Ground-state energy of a 6:2:1 mixture of point ions with Z = 2, 3 and 6 in 3 dimensions

Classical point ions of the species P, Q and R, with charges Z = 2, 3 and 6, fill space in the proportions 6:2:1. The pair energy is Z_i Z_j/r. A rigid background of charge density −1 neutralizes them, so a formula unit takes the volume 24. Bound E₀, the infimum of the energy per formula unit P₆Q₂R over all periodic arrangements, with any cell.

Bounds are rounded outwards (lower ones down, upper ones up). Gaps and other differences come from the printed bounds.

Spread each charge over a ball of radius a. That can only lower the repulsions, and the smeared system's field energy is nonnegative. Undoing the self-energy and the change in the background's attraction leaves −3Z²/(5a) − 2πZa²/5 per particle (Onsager, Lieb and Narnhofer). With one radius for all, the best volume is ΣZ²/ΣZ = 78/24, so a = 0.9189 and E₀ ≥ −76.40 (bounds use the unrounded a). It's better to let each cover just the background that it neutralizes, which gives −0.9Z²/a:
species | a | bound per particle | number
P | 0.78159 | −4.60598 | 6
Q | 0.89470 | −9.05332 | 2
R | 1.1273 | −28.74248 | 1
The sum is E₀ ≥ −74.485.

Neutral crystals can coexist as thick slabs, and their energies add. The table gives Ewald energies per particle. It has the pure crystals and the best compounds tried (overall or for this composition), whose free parameters are tuned within a range.
formula | structure type | if unmixed | change | value, at most
P | bcc | – | – | −4.58514
Q | bcc | – | – | −9.01236
R | bcc | – | – | −28.61246
PQ | CsCl | −6.79875 | −0.00077 | −6.79952
QR | CsCl | −18.81241 | −0.0027 | −18.81511
PQ₂ | MoSi₂ (c/a = 3.23) | −7.53662 | −0.00036 | −7.53698
P₂Q | MgCu₂ | −6.06088 | −0.0017 | −6.06253
QR₂ | MoSi₂ (c/a = 3.38) | −22.07909 | −0.0024 | −22.08144
Q₂R | MgCu₂ | −15.54573 | −0.033 | −15.57834
P₅R | CaCu₅ (c/a = 0.71) | −8.58969 | −0.0067 | −8.59635
P₆Q₂R | K₂PtCl₆ | −8.23867 | 0.25 | −7.99129
The lowest combination with the right composition is 6 P + Q₂R, with E ≤ −74.245. Here Q₂R is Fd-3m (origin choice 1) with a = 4.579, R at (0, 0, 0), Q at (5/8, 5/8, 5/8). This state is 0.240 above the better smearing bound. Overlaps account (from unrounded values) for 16.8% (P–P), 3.2% (Q–Q), 2.0% (Q–R) and 8.7% (R–R), and field energy for the rest.

More generally, replace each pair energy by a smooth h_ij(r) that is no larger. If the matrix of Fourier transforms ĥ_ij(k) is positive semidefinite, the sum of h over all pairs and self-pairs is a sum of squares over k, so keeping k = 0 alone gives E₀ ≥ [Σ n_i n_j ∫(h_ij − v_ij)/24 − Σ n_i h_ii(0)]/2, where n = 6, 2, 1 and v_ij is the true pair energy. A semidefinite program takes h_ij as a Gaussian-smoothed pair energy plus a polynomial in r² times a Gaussian, and interval arithmetic verifies it. Its dual is the relaxed optimum, a set of neighbour shells (uncertified, and counted only above 0.02 neighbours) that no crystal need have. The uniform balls aren't among these functions, which is why a low degree can do worse. The table has the nearest shell of the pairs with R. Gaps are relative to the size of the upper bound.
method | R around P | R around Q | R around R | lower bound | gap | seconds (per Gaussian width)
one radius | – | – | – | −76.40 | 2.9% | –
own radii | – | – | – | −74.485 | 0.32% | –
degree 3 | 0.24 at 1.85 | 2.37 at 1.93 | 13.3 at 2.19 | −74.845 | 0.81% | 1.2
degree 7 | 1.97 at 1.77 | 7.2 at 3.08 | 6.66 at 2.11 | −74.403 | 0.21% | 1.7
degree 15 | 2.72 at 1.77 | 1.82 at 1.88 | 0.37 at 2.11 | −74.366 | 0.16% | 3.3
degree 25 | 2.81 at 1.77 | 1.48 at 1.88 | 0.53 at 2.11 | −74.365 | 0.16% | 7.3
So −74.365 ≤ E₀ ≤ −74.245. For comparison, P has 8 P around P at 1.37; Q₂R has 6 Q around Q at 1.62, 6 R around Q at 1.90 and 4 R around R at 1.98.

Do the species mix? For one species with Z = 1 at density 1, the same method proves an energy ε of at least −1.44811 per particle. By scaling, a fully separated state, whatever its crystals, has E ≥ Σ n Z^(5/3) ε ≥ −74.348, and the pure crystals above give E ≤ −74.148. No trial state here is below −74.348, so the bounds only show that mixing saves at most 0.217 per formula unit.